Freezing one spin at a time: a lower bound for a 15-site piece of the square lattice in the Hubbard model

The sites, with one orbital each, lie on a square grid:

 1   2
 3   4   5   6
     7       8   9  10
    11  12  13  14  15

The 18 nearest-neighbour bonds are 1–2, 3–4–5–6, 8–9–10, 11–12–13–14–15, 1–3, 2–4, 4–7, 6–8, 7–11, 8–13, 9–14 and 10–15. The Hamiltonian is H = −t Σ hᵢⱼ + U Σ nᵢ↑nᵢ↓, where hᵢⱼ = Σσ (c†ᵢσ cⱼσ + h.c.) hops along a bond. Here t = 1 and U = 8, so energies are in units of t.

We bound E₀, the lowest energy of this finite lattice model with 14 electrons, from below using only 15×15 matrices.

Bounds are rounded outwards (lower ones down, upper ones up), unless marked “about”. Gaps and percentages come from the printed numbers.

The one-electron levels are ±2.580, ±2.344, ±1.578, ±1.414, ±1.051, ±0.451, ±0.221 and 0, so 14 free electrons close a shell below a gap of 0.221. Minimizing the one-body part and the interaction separately gives about −19.28. From above, the best determinant found, which breaks spin symmetry with |n↑ − n↓| up to 0.94, gives −5.464 and a matrix-product state of bond dimension 200 gives E₀ ≤ −7.104, a correlation energy of 1.640.

Every multiplet has a state with seven electrons of each spin. Write H = H↑ + H↓, where H↑ has the up spins' one-body terms and half of the interaction. The down electrons don't move in H↑ (a Falicov–Kimball model), so its minimum is found by freezing them on seven sites, raising those by 4, and filling the lowest seven levels. H↓ has the same minimum. There are 6,435 patterns, in 4,719 symmetry classes, and all were bounded in interval arithmetic in 0.3 s. These are the lowest eight and the highest two. A bond is cut if just one of its ends holds a frozen electron.

frozen on | equivalent patterns | bonds cut | moving electrons there | energy ≥
{2, 3, 5, 7, 10, 12, 14} | 1 | 15 | 0.52 | −4.6088
{2, 3, 5, 7, 8, 10, 12} | 1 | 15 | 0.51 | −4.5371
{2, 3, 5, 7, 10, 12, 15} | 1 | 12 | 0.45 | −4.5272
{2, 3, 5, 7, 8, 10, 14} | 1 | 16 | 0.54 | −4.5250
{2, 3, 7, 8, 10, 12, 14} | 1 | 16 | 0.55 | −4.5033
{2, 3, 5, 8, 10, 12, 14} | 1 | 16 | 0.55 | −4.4979
{2, 3, 5, 7, 8, 12, 14} | 1 | 16 | 0.54 | −4.4697
{2, 3, 5, 7, 8, 11, 13} | 1 | 12 | 0.47 | −4.4654
{2, 4, 8, 9, 12, 13, 14} | 2 | 8 | 0.45 | −2.8301
{4, 8, 9, 10, 13, 14, 15} | 1 | 6 | 0.40 | −2.8285

With {2, 3, 5, 7, 10, 12, 14} frozen, the filled levels are −1.986, −1.091, −0.644, −0.539, −0.272, −0.065 and −0.012, and the next is 1.441. Before rounding, the filled levels add up to the table's first energy, so E₀ ≥ 2×(−4.6088) = −9.2176. That closes 83% of the distance from −19.28 to the upper bound and leaves 129% of the correlation energy.

Nothing yet makes the frozen and the moving electrons share one density, as the two spins do at Sᶻ = 0 in any multiplet. Adding Σ wᵢ(nᵢ↑ − nᵢ↓) to H↑ and subtracting it from H↓ leaves H unchanged, and keeps the halves mirror images. A moving electron now pays wᵢ and a frozen one −wᵢ. The table gives mean densities per spin and site for the pattern above, each rounded on its own, and tuned values of w, with w₁ = 0.

equivalent sites | frozen | moving | trial state | w
1 | 0 | 0.92 | 0.50 | 0
2, 3 | 1 | 0.07 | 0.49 | −0.02
4 | 0 | 0.87 | 0.47 | 0.13
5 | 1 | 0.07 | 0.47 | −0.01
6 | 0 | 0.78 | 0.47 | 0
7 | 1 | 0.08 | 0.45 | 0
8 | 0 | 0.46 | 0.43 | 0.06
9 | 0 | 0.81 | 0.47 | 0.03
10 | 1 | 0.07 | 0.48 | −0.01
11 | 0 | 0.91 | 0.46 | 0.01
12 | 1 | 0.08 | 0.43 | 0
13 | 0 | 0.82 | 0.43 | 0.06
14 | 1 | 0.09 | 0.48 | 0.05
15 | 0 | 0.90 | 0.49 | 0

lowest patterns now | bonds cut | filled levels' sum ≥ | Σw over the pattern | energy ≥
{2, 3, 5, 7, 8, 10, 14} | 16 | −4.3283 | 0.05 | −4.3783
{1, 4, 6, 7, 8, 10, 14} | 14 | −4.1479 | 0.23 | −4.3779
{2, 3, 5, 7, 10, 12, 14} | 15 | −4.3862 | −0.01 | −4.3762
{2, 3, 7, 8, 10, 12, 14} | 16 | −4.3152 | 0.06 | −4.3752
{2, 3, 5, 7, 8, 11, 13} | 12 | −4.2949 | 0.08 | −4.3749
{1, 4, 6, 7, 10, 12, 15} | 12 | −4.2546 | 0.12 | −4.3746

So E₀ ≥ 2×(−4.3783) = −8.7566, and the gap shrinks by 22%, to 101% of the correlation energy. For other U and electron numbers N the same steps give:

U | N | a lowest pattern at w = 0 | bonds cut | E₀ ≥ | with tuned w | E₀ ≤ (determinant)
−4 | 14 | {1, 4, 6, 9, 11, 13, 15} | 18 | −38.976 | −38.677 | −35.933
0.5 | 14 | {2, 3, 5, 7, 10, 12, 14} | 15 | −17.908 | −17.743 | −17.593
2 | 14 | {2, 3, 5, 7, 10, 12, 14} | 15 | −14.879 | −14.550 | −12.926
4 | 14 | {2, 3, 5, 7, 10, 12, 14} | 15 | −12.222 | −11.763 | −8.766
16 | 14 | {2, 3, 5, 7, 10, 12, 15} | 12 | −6.945 | −6.533 | −3.746
8 | 8 | {1, 2, 3, 10} | 4 | −13.765 | −13.330 | −10.019
8 | 10 | {1, 2, 3, 10, 15} | 4 | −13.721 | −13.029 | −9.108
8 | 12 | {1, 2, 3, 5, 7, 10} | 8 | −11.907 | −11.320 | −7.438
8 | 16 | {1, 4, 6, 8, 9, 11, 13, 15} | 15 | −1.218 | −0.757 | 2.536
8 | 18 | {4, 6, 8, 9, 11, 12, 13, 14, 15} | 8 | 12.093 | 12.680 | 16.562
8 | 20 | {4, 5, 6, 7, 8, 9, 11, 12, 13, 14} | 4 | 26.279 | 26.971 | 30.892